Certifying the spin gap of an acyclic C₁₀H₁₂ non-Kekulé diradical in the Hubbard model

The molecule is C₁₀H₁₂, with the SMILES [CH2]C=CC(C=C[CH2])=CC=C. Its 10 carbons, numbered in that order, have one π orbital each, and the nine bonds are 1–2–…–7, 8–9–10 and 4–8. The Hamiltonian is H = −t Σ hᵢⱼ + U Σ nᵢ↑nᵢ↓, where hᵢⱼ = Σσ (c†ᵢσ cⱼσ + h.c.) hops along a bond. Here t = 1 and U = 4, so energies are in units of t.

For 10 π electrons in this finite lattice model, E(S) is the lowest energy with total spin S. Which spin lies lowest, and by how much?

Bounds are rounded outwards (lower ones down, upper ones up). Gaps and ratios come from the rounded numbers.

The Hückel levels are ±2.0743, ±1.4142 (twice), ±0.8350 and 0 (twice), so 10 free electrons leave an open shell, with two in the two orbitals at 0. That level is spanned by |1⟩ − |3⟩ + |5⟩ − |7⟩ and |1⟩ − |3⟩ + |8⟩ − |10⟩. Atoms 1, 3, 5, 7, 8 and 10 form one sublattice, against four in the other, so Lieb's theorem gives S = 1, but not the size of the gap. The table has the first four of the six possible spins.

S | multiplets | free electrons | E(S) ≤ (Lanczos vector)
0 | 19,404 | −11.48 | −4.994
1 | 29,700 | −11.48 | −5.193
2 | 12,375 | −9.81 | −4.343
3 | 1,925 | −6.98 | −3.129

The trial states suggest Δ = E(0) − E(1) ≈ 0.199, but a positive lower bound on Δ needs a lower bound on E(0) above −5.193. We minimize ⟨H⟩ over moments for which ⟨A†B⟩ is a positive semidefinite matrix, and verify the dual solution in interval arithmetic. The sector enters as ⟨A†Z⟩ = 0 for Z = Σnᵢ − 10 and the total Sᶻ − S and S⁺, which annihilate a multiplet's top state. Moments are averaged over particle–hole conjugation and the six permutations of the atoms that preserve H. Rung 0 draws A and B from 1, cᵢσ, nᵢ, nᵢ↑nᵢ↓, cᵢ↑cᵢ↓ and the spins Sᵢ, and each later rung adds a family, all together with adjoints, spin-rotated images and i ↔ j.

rung | added | moments | seconds | E(0) ≥ | E(1) ≥ | Δ ≥ | Δ ≤
0 | – | 58 and 101 | 0.2 | −11.476 | −11.476 | −6.283 | 6.482
1 | nᵢ↓cᵢ↑ on the 10 atoms | 73 and 134 | 0.3 | −6.140 | −5.803 | −0.947 | 0.809
2 | Sᶻᵢcⱼ↑ + S⁻ᵢcⱼ↓ on the 9 bonds | 116 and 230 | 0.5 | −5.518 | −5.424 | −0.325 | 0.430
3 | Sᶻᵢcₖ↑ + S⁻ᵢcₖ↓ on the 9 pairs i, k two bonds apart | 180 and 369 | 1 | −5.366 | −5.337 | −0.173 | 0.343
4 | c†ⱼ↓cᵢ↑cᵢ↓ on the 9 bonds | 261 and 543 | 1.8 | −5.359 | −5.329 | −0.166 | 0.335
5 | nᵢcⱼ↑ on the 9 bonds | 356 and 751 | 4.1 | −5.304 | −5.285 | −0.111 | 0.291
6 | c†c and cc on all 45 pairs (the D, Q and G conditions) | 561 and 1305 | 16 | −5.281 | −5.271 | −0.088 | 0.277
7 | the spin-½ parts of c†cc, one factor per atom, on the 9 connected triples | 861 and 1951 | 40 | −5.235 | −5.241 | −0.042 | 0.247

No rung proves Δ > 0: the last leaves 0.241 between the bounds on E(0), which is 1.2 times the expected gap. The differences of each rung's two lower bounds, −0.337, −0.094, −0.029, −0.030, −0.019, −0.010 and 0.006 from rung 1 on, are only estimates, and rungs 1, 2, 3, 4, 5 and 6 have the sign opposite to the trial states'.

Fixing Sᶻ = 0 alone could never prove this order, since the triplet has such a component too. At rung 7 the bound with no condition on the spin is −5.288, against −5.235 for S = 0.

Some uncertified moments at rung 7, beside the symmetry-averaged trial states', are:

moment | S = 0, optimum | S = 0, trial | S = 1, optimum | S = 1, trial
⟨Sᶻ₁⟩ | 0.000 | 0.000 | 0.235 | 0.237
⟨Sᶻ₂⟩ | 0.000 | 0.000 | −0.101 | −0.118
⟨Sᶻ₃⟩ | 0.000 | 0.000 | 0.242 | 0.263
⟨Sᶻ₄⟩ | 0.000 | 0.000 | −0.128 | −0.147
⟨h₁₂⟩ | 1.106 | 1.074 | 1.146 | 1.178
⟨h₂₃⟩ | 0.947 | 0.960 | 0.903 | 0.879
⟨h₃₄⟩ | 0.879 | 0.804 | 0.880 | 0.870
electrons per orbital at −1.4142 | 1.760 | 1.748 | 1.755 | 1.753
electrons per orbital at −0.8350 | 1.630 | 1.542 | 1.626 | 1.635
electrons per orbital at 0.0000 | 1.000 | 1.000 | 1.000 | 1.000
electrons per orbital at 0.8350 | 0.370 | 0.457 | 0.374 | 0.365

For other values of U the first rungs give these lower bounds on Δ.

U | E(1) ≤ | E(0) ≤ | difference | rung 1 | rung 2 | rung 3 | rung 4 | rung 5 | rung 6 | rung 7
1 | −9.334 | −9.205 | 0.129 | −0.333 | −0.113 | −0.055 | −0.051 | −0.035 | 0.102 | 0.110
2 | −7.590 | −7.396 | 0.194 | −0.624 | −0.220 | −0.121 | −0.113 | −0.073 | 0.043 | 0.073
8 | −2.973 | −2.843 | 0.130 | −0.923 | −0.279 | −0.115 | −0.111 | −0.063 | −0.048 | −0.024
16 | −1.550 | −1.480 | 0.070 | −0.605 | −0.159 | −0.042 | −0.041 | −0.019 | −0.016 | −0.012